A two-electron CdSe quantum dot in a magnetic field

Two electrons move in a continuous plane with ħω₀ = 3 meV of parabolic confinement and a perpendicular field of 9 T. CdSe is modelled by one band with m* = 0.13, dielectric constant 9.5 and |g*| = 0.7, taking 1 hartree = 27211.4 meV and μ_B = 0.057884 meV/T as exact. Is the ground state a singlet or a triplet?

Bounds on ε, on energies and on the fields at which levels change order are rounded outwards (lower ones down, upper ones up). Percentages come from the printed bounds.

In meV, ½ħω_c = 0.057884 × 9/0.13 = 4.00735, ħω = √(3² + 4.00735²) = 5.00588, and the effective hartree is 27211.4 × 0.13/9.5² = 39.1965. So the relative motion is p² + r²/4 + λ/r with λ = √(39.1965/5.00588) = 2.79823. If λ/r raises its lowest level of angular momentum m by ε, the energy is 5.00588(2 + m + ε) − 4.00735m, less 0.7 × 0.057884 × 9 = 0.36467 for the triplets of odd m. Only m ≥ 0 can win.

In the free state, Bazley gives ε ≥ min(λ/⟨r⟩, 2), and first order ε ≤ λ⟨r⟩/(2m + 1). The tangent 1/r ≥ 3/2a − r²/2a³ leaves an oscillator.
m | ⟨r⟩ | Bazley | a | tangent | first order
0 | √(π/2) | 2.000 | 2 | 2.0987 + 1(√0.3004 − 1), so 1.646 | 3.508
1 | (3/2)√(π/2) | 1.488 | 2.3 | 1.8249 + 2(√0.5400 − 1), so 1.294 | 1.754
2 | (15/8)√(π/2) | 1.190 | 2.7 | 1.5546 + 3(√0.7157 − 1), so 1.092 | 1.316
3 | (35/16)√(π/2) | 1.020 | 3 | 1.3991 + 4(√0.7927 − 1), so 0.960 | 1.096
4 | (315/128)√(π/2) | 0.907 | 3.3 | 1.2719 + 5(√0.8443 − 1), so 0.866 | 0.959

Now let f be that state times n powers of r. Rayleigh–Ritz gives upper bounds, and the inner projection λ/r ≥ λ|g⟩⟨g|r|g⟩⁻¹⟨g|, on the functions g = (free Hamiltonian − energy)f, gives lower ones.
m | at λ = 0 | simple bounds | n = 8
0 | 10.012 | [20.023, 27.573] | [21.04585, 21.04586]
1 | 10.646 | [18.094, 19.426] | [18.39290, 18.39291]
2 | 12.009 | [17.965, 18.597] | [18.20158, 18.20159]
3 | 12.643 | [17.748, 18.130] | [17.92677, 17.92678]
4 | 14.006 | [18.546, 18.807] | [18.68349, 18.68350]
The tangent at a = 3.6 puts m = 5 above 18.617 even with the Zeeman term, and rises by about 0.69 for each further m. So the ground state is the m = 3 triplet, with the m = 2 singlet 0.27480 to 0.27482 meV higher. Of the listed m, the simple bounds would leave m = 1, 2 and 3 open.

The first five m have these energies at other fields, where a higher m may lie lower.
B (T) | ħω | λ | m = 0 | m = 1 | m = 2 | m = 3 | m = 4
0 | √(9 + 0²) = 3.000 | 3.615 | [13.949, 13.950] | [14.821, 14.822] | [16.717, 16.718] | [19.048, 19.049] | [21.595, 21.596]
2.25 | √(9 + 1.002²) = 3.163 | 3.520 | [14.550, 14.551] | [14.393, 14.394] | [15.500, 15.501] | [16.879, 16.880] | [18.664, 18.665]
4.5 | √(9 + 2.004²) = 3.608 | 3.296 | [16.164, 16.165] | [15.093, 15.094] | [15.628, 15.629] | [16.302, 16.303] | [17.584, 17.585]
13.5 | √(9 + 6.011²) = 6.718 | 2.415 | [26.734, 26.735] | [22.705, 22.706] | [22.080, 22.081] | [21.161, 21.162] | [21.701, 21.702]
18 | √(9 + 8.015²) = 8.558 | 2.140 | [32.604, 32.605] | [27.324, 27.325] | [26.408, 26.409] | [24.983, 24.984] | [25.440, 25.441]
27 | √(9 + 12.02²) = 12.39 | 1.779 | [44.292, 44.293] | [36.754, 36.755] | [35.469, 35.470] | [33.217, 33.218] | [33.683, 33.684]

These selected pairs of levels provably change order:
m | n | between (T) | width/upper end | time
0 and 1 | 2 | 1.15 and 5.88 | 80% | 0.39 s
0 and 1 | 3 | 1.882 and 1.898 | 0.84% | 0.25 s
0 and 1 | 4 | 1.88886 and 1.88892 | 0.0032% | 0.24 s
0 and 1 | 6 | 1.88888 and 1.88889 | 0.00053% | 0.21 s
1 and 3 | 8 | 7.49972 and 7.49973 | 0.00013% | 0.26 s
1 and 2 | 8 | 7.54335 and 7.54336 | 0.00013% | 0.28 s